Pair creation of bosons on a graph of six sites and seven bonds

The a are boson annihilation operators. Enclose the lowest eigenvalue E₀ of
  (a) H = 7a₁†a₁ + 7a₂†a₂ + 7a₃†a₃ + 7a₄†a₄ + 7a₅†a₅ + 7a₆†a₆ − (2a₁a₂ + 2a₁a₃ + 2a₂a₄ + 2a₃a₅ + 2a₃a₆ + 2a₄a₅ + 2a₄a₆ + h.c.)
  (b) H = 7a₁†a₁ + 5a₂†a₂ + 5a₃†a₃ + 5a₄†a₄ + 10a₅†a₅ + 10a₆†a₆ + (2a₁a₂ + a₁a₃ + 2a₂a₄ + 2a₃a₅ + 2a₃a₆ + a₄a₅ + a₄a₆ + h.c.)
  (c) H = 5a₁†a₁ + 7a₂†a₂ + 7a₃†a₃ + 7a₄†a₄ + 7a₅†a₅ + 7a₆†a₆ − (2a₁a₂ − 2a₁a₃ − a₂a₄ − a₃a₅ − a₃a₆ + 2a₄a₅ + 2a₄a₆ + h.c.)

Bounds are rounded outwards (lower ones down, upper ones up). Percentages come from the rounded numbers as printed.

(a) Write |A|² for A†A, and share each pair term between the squares of its two sites:
  |6a₁ − a₂† − a₃†|² = 2 + 36a₁†a₁ + a₂†a₂ + a₃†a₃ − (6a₁a₂ + 6a₁a₃ − a₃†a₂ + h.c.)
  |−a₁† + 6a₂ − a₄†|² = 2 + a₁†a₁ + 36a₂†a₂ + a₄†a₄ − (6a₁a₂ − a₄†a₁ + 6a₂a₄ + h.c.)
  |−a₁† + 6a₃ − a₅† − a₆†|² = 3 + a₁†a₁ + 36a₃†a₃ + a₅†a₅ + a₆†a₆ − (6a₁a₃ − a₅†a₁ − a₆†a₁ + 6a₃a₅ + 6a₃a₆ − a₆†a₅ + h.c.)
  |−a₂† + 6a₄ − a₅† − a₆†|² = 3 + a₂†a₂ + 36a₄†a₄ + a₅†a₅ + a₆†a₆ − (6a₂a₄ − a₅†a₂ − a₆†a₂ + 6a₄a₅ + 6a₄a₆ − a₆†a₅ + h.c.)
  |−a₃† − a₄† + 6a₅|² = 2 + a₃†a₃ + a₄†a₄ + 36a₅†a₅ + (a₄†a₃ − 6a₃a₅ − 6a₄a₅ + h.c.)
  |−a₃† − a₄† + 6a₆|² = 2 + a₃†a₃ + a₄†a₄ + 36a₆†a₆ + (a₄†a₃ − 6a₃a₆ − 6a₄a₆ + h.c.)
Subtracting these from H with weights 1/6, 1/6, 1/6, 1/6, 1/6, 1/6 leaves R, where
  6R = −14 + 4a₁†a₁ + 4a₂†a₂ + 3a₃†a₃ + 3a₄†a₄ + 4a₅†a₅ + 4a₆†a₆ − (a₄†a₁ + a₅†a₁ + a₆†a₁ + a₃†a₂ + a₅†a₂ + a₆†a₂ + 2a₄†a₃ + 2a₆†a₅ + h.c.).
Its quadratic part is diagonally dominant, hence nonnegative, so E₀ ≥ −7/3 ≥ −2.3334.

For an upper bound, take (8 + a₁†a₂† + a₁†a₃† + a₂†a₄† + a₃†a₅† + a₃†a₆† + a₄†a₅† + a₄†a₆†)|0⟩. With amplitudes v₀ and vᵢⱼ, pair couplings g and frequencies ω, the energy is 2v₀Σ gᵢⱼvᵢⱼ + Σ (ωᵢ + ωⱼ)vᵢⱼ² over the squared norm. So ⟨H⟩ = [16·(−14) + 14 + 14 + 14 + 14 + 14 + 14 + 14]/71 = −126/71 ≤ −1.7746.

Hence −2.3334 ≤ E₀ ≤ −1.7746, a gap of 31% of the trial energy's depth below the vacuum (at 0). Numerically (uncertified) E₀ ≈ −2.2316, so the upper bound has 82% of the slack.

(b) Take
  |12a₁ + 2a₂† + a₃†|² = 5 + 144a₁†a₁ + 4a₂†a₂ + a₃†a₃ + (24a₁a₂ + 12a₁a₃ + 2a₃†a₂ + h.c.)
  |a₁† + 4a₂ + a₄†|² = 2 + a₁†a₁ + 16a₂†a₂ + a₄†a₄ + (4a₁a₂ + a₄†a₁ + 4a₂a₄ + h.c.)
  |a₁† + 8a₃ + a₅† + a₆†|² = 3 + a₁†a₁ + 64a₃†a₃ + a₅†a₅ + a₆†a₆ + (8a₁a₃ + a₅†a₁ + a₆†a₁ + 8a₃a₅ + 8a₃a₆ + a₆†a₅ + h.c.)
  |2a₂† + 8a₄ + a₅† + a₆†|² = 6 + 4a₂†a₂ + 64a₄†a₄ + a₅†a₅ + a₆†a₆ + (16a₂a₄ + 2a₅†a₂ + 2a₆†a₂ + 8a₄a₅ + 8a₄a₆ + a₆†a₅ + h.c.)
  |3a₃† + a₄† + 18a₅|² = 10 + 9a₃†a₃ + a₄†a₄ + 324a₅†a₅ + (3a₄†a₃ + 54a₃a₅ + 18a₄a₅ + h.c.)
  |3a₃† + a₄† + 18a₆|² = 10 + 9a₃†a₃ + a₄†a₄ + 324a₆†a₆ + (3a₄†a₃ + 54a₃a₆ + 18a₄a₆ + h.c.)
Subtracting these from H with weights 1/24, 1/4, 1/16, 1/16, 1/36, 1/36 leaves R, where
  144R = −263 + 99a₁†a₁ + 84a₂†a₂ + 66a₃†a₃ + 100a₄†a₄ + 126a₅†a₅ + 126a₆†a₆ − (36a₄†a₁ + 9a₅†a₁ + 9a₆†a₁ + 12a₃†a₂ + 18a₅†a₂ + 18a₆†a₂ + 24a₄†a₃ + 18a₆†a₅ + h.c.).
Its quadratic part is diagonally dominant, hence nonnegative, so E₀ ≥ −263/144 ≥ −1.8264.

For an upper bound, take (16 − 2a₁†a₂† − a₁†a₃† − 3a₂†a₄† − 2a₃†a₅† − 2a₃†a₆† − a₄†a₅† − a₄†a₆†)|0⟩. So ⟨H⟩ = [32·(−21) + 12·4 + 12 + 10·9 + 15·4 + 15·4 + 15 + 15]/280 = −93/70 ≤ −1.3285.

Hence −1.8264 ≤ E₀ ≤ −1.3285, a gap of 37% of the trial energy's depth below the vacuum (at 0). Numerically E₀ ≈ −1.6026, so the upper bound has 55% of the slack.

(c) Take
  |4a₁ − a₂† + a₃†|² = 2 + 16a₁†a₁ + a₂†a₂ + a₃†a₃ − (4a₁a₂ − 4a₁a₃ + a₃†a₂ + h.c.)
  |−2a₁† + 12a₂ + a₄†|² = 5 + 4a₁†a₁ + 144a₂†a₂ + a₄†a₄ − (24a₁a₂ + 2a₄†a₁ − 12a₂a₄ + h.c.)
  |2a₁† + 12a₃ + a₅† + a₆†|² = 6 + 4a₁†a₁ + 144a₃†a₃ + a₅†a₅ + a₆†a₆ + (24a₁a₃ + 2a₅†a₁ + 2a₆†a₁ + 12a₃a₅ + 12a₃a₆ + a₆†a₅ + h.c.)
  |a₂† + 12a₄ − 2a₅† − 2a₆†|² = 9 + a₂†a₂ + 144a₄†a₄ + 4a₅†a₅ + 4a₆†a₆ + (12a₂a₄ − 2a₅†a₂ − 2a₆†a₂ − 24a₄a₅ − 24a₄a₆ + 4a₆†a₅ + h.c.)
  |a₃† − 2a₄† + 12a₅|² = 5 + a₃†a₃ + 4a₄†a₄ + 144a₅†a₅ − (2a₄†a₃ − 12a₃a₅ + 24a₄a₅ + h.c.)
  |a₃† − 2a₄† + 12a₆|² = 5 + a₃†a₃ + 4a₄†a₄ + 144a₆†a₆ − (2a₄†a₃ − 12a₃a₆ + 24a₄a₆ + h.c.)
Subtracting these from H with weights 1/4, 1/24, 1/24, 1/24, 1/24, 1/24 leaves R, where
  24R = −42 + 16a₁†a₁ + 17a₂†a₂ + 16a₃†a₃ + 15a₄†a₄ + 19a₅†a₅ + 19a₆†a₆ + (2a₄†a₁ − 2a₅†a₁ − 2a₆†a₁ + 6a₃†a₂ + 2a₅†a₂ + 2a₆†a₂ + 4a₄†a₃ − 5a₆†a₅ + h.c.).
Its quadratic part is diagonally dominant, hence nonnegative, so E₀ ≥ −7/4 = −1.75.

For an upper bound, take (14 + 2a₁†a₂† − 2a₁†a₃† − a₂†a₄† − a₃†a₅† − a₃†a₆† + 2a₄†a₅† + 2a₄†a₆†)|0⟩. So ⟨H⟩ = [28·(−19) + 12·4 + 12·4 + 14 + 14 + 14 + 14·4 + 14·4]/215 = −282/215 ≤ −1.3116.

Hence −1.75 ≤ E₀ ≤ −1.3116, a gap of 33% of the trial energy's depth below the vacuum (at 0). Numerically E₀ ≈ −1.5582, so the upper bound has 56% of the slack.